Bose–Hubbard model on the rectangular lattice at filling 2

Each site of the infinite rectangular lattice holds any number of bosons, n = b†b. A site has 2 horizontal bonds and 2 vertical bonds.
H = −Σ_horizontal K_ij − ½ Σ_vertical K_ij + Σ u_i, with K_ij = b_i†b_j + h.c. and u = 30n(n − 1).
Bound e, the lowest energy per site at mean density ⟨n⟩ = 2.

Bounds and percentage ranges are rounded outwards (lower ends down, upper ends up). Gaps and other percentages come from the printed numbers.

Anderson's bound writes H as a sum of overlapping cluster Hamiltonians h, each at least its lowest level. A chemical potential handles the density: replacing u by v = u − 65n shifts e by −130. Each h conserves N = Σ n, so small N can be diagonalized (levels at or near the minimum are rounded down, to certified floors). For the tail of large N, h is bounded by a sum of one-site floors, since ±K_ij ≤ n_i + n_j.
A horizontal bond has h = −K₁₂ + (1/3)(v₁ + v₂). On |2, 2⟩, |3, 1⟩, |4, 0⟩ (symmetrized) it is [−140/3, −2√3, 0; −2√3, −80/3, −2; 0, −2, 100/3]. For N = 0…4 the lowest levels are 0, −22.667, −43.531, −47.071, −47.2511. For whole n the floor is 10n² − (98/3)n ≥ 20n − 68 on each end, so h ≥ 20N − 136, which is at least −36 from N = 5 on.
A vertical bond has 1/2 times the h of a horizontal bond.
So e ≥ 130 − 47.2511 − 23.6256 ≥ 59.123.

For the star of bonds around a site, let h be 0.88u − 77.8n at the centre, plus the mean of 0.1u − 8.6n − K over its 2 horizontal neighbours, plus the mean of 0.02u − 1.4n − 0.5K over its 2 vertical neighbours. For N = 0…13 the lowest levels are 0, −77.808, −102.858, −107.247, −111.544, −112.982, −114.24, −114.97, −115.667, −115.81, −115.8968, −115.457, −114.936, −113.932, and none is below −112.815 from there to N = 16. For whole n the floor is 26.4n² − 105.7n ≥ 1.4n − 108.6 on the centre, 1.5n² − 6.3n ≥ 1.4n − 9.6 on each of 2 tips and 0.3n² − 1.25n ≥ 1.4n − 5.8 on each of 2 tips, so h ≥ 1.4N − 139.4, which is at least −115.6 from N = 17 on. The stars add up to H with u replaced by u − 87.8n, so e ≥ 175.6 − 115.8968 ≥ 59.703.

Trial states bound e from above. The best Gutzwiller product of one-site states that was found has n = 2. On-site energy 60 and hopping 0 give e ≤ 60.000. Products of clusters of 2 sites, holding 1/2 of the horizontal bonds, give 59.901. Those of 4 sites, holding 3/4 of the horizontal bonds, give 59.851. A pair gas starts from n = 2 everywhere, with energy 60. Exciting a bond to (|3, 1⟩ + |1, 3⟩)/√2 costs Δ = 60, with matrix element τ = 2√3 and √3 on horizontal and vertical bonds. Let ψ be the square root of a distribution that excites disjoint bonds with weight y² each, y = 0.057 and 0.028. As ψ ≥ 0 and no off-diagonal element of H is positive, other hops can be dropped, and a bond that is excited with probability w adds at most w(Δ − 2τ/y). The monomer–dimer recursion gives w ≥ 0.003207 and 0.0007721. With 1 and 1 bonds per site that adds at most −0.246, so e ≤ 59.754.

In the table, a cluster's bonds first have equal weights within a class, each with its share of its ends. Then each u, n and bond gets its own weight. The chemical potential is optimized for every entry. Sectors up to the listed N are certified one by one, on symmetric states, which hold the lowest level by Perron–Frobenius. Gaps from the reweighted bounds to 59.754 are relative to T = 0.485, the size of the retained hopping energy in the pair gas.
clusters | sites | N ≤ | states in the largest sector | e ≥ (equal) | e ≥ (reweighted) | gap | seconds
bonds | 2, 2 | 24 | 13 | 59.123 | 59.123 | 130% | 0.2
4-rings | 4 | 12 | 119 | 59.496 | 59.496 | 53% | 0.1
stars | 5 | 18 | 2200 | 59.607 | 59.703 | 11% | 4
two 4-rings on one bond | 6, 6 | 17 | 6666 | 59.581 | 59.678 | 16% | 6

Once averaged over the lattice's symmetries, a state has the same ⟨n⟩, ⟨u⟩ and ⟨K⟩ throughout each class, and reweighting exploits that. The optimum of the equally weighted stars has these uncertified averages:
part | averages | its best share of the class's u or K
α: 1 site of degree 4 | ⟨n⟩ = 2.00, ⟨u⟩ = 60.62 | 0.88
β: 2 sites of degree 1 | ⟨n⟩ = 2.00, ⟨u⟩ = 60.25 | 0.10
γ: 2 sites of degree 1 | ⟨n⟩ = 2.00, ⟨u⟩ = 60.09 | 0.02
2 horizontal bonds α–β | ⟨K⟩ = 0.61 | 1.00
2 vertical bonds α–γ | ⟨K⟩ = 0.37 | 1.00
After reweighting, ⟨u⟩ = 60.35 on sites, ⟨K⟩ = 0.49 on horizontal bonds and ⟨K⟩ = 0.31 on vertical bonds. Leaving the weights of n or of u unoptimized gives 59.626 or 59.607. With all weights free, also making equivalent sites agree on every P(n) up to n = 5 adds nothing visible. At the reweighted optimum (59.703) the 5-site cluster has N = 10. Thus 59.703 ≤ e ≤ 59.754, and the Gutzwiller bound is too high by 50% to 62% of T.

With the hopping scaled by s, using reweighted stars (the Gutzwiller bound stays at 60):
s | e ≥
1/4 | 59.983
1/2 | 59.932
3/4 | 59.840
5/4 | 59.515
3/2 | 59.270
2 | 58.588
As e is concave in s, the true hopping energy at s = 1 is at least (59.515 − 59.754)/0.25 = −0.956 and at most (59.754 − 59.932)/0.5 = −0.356.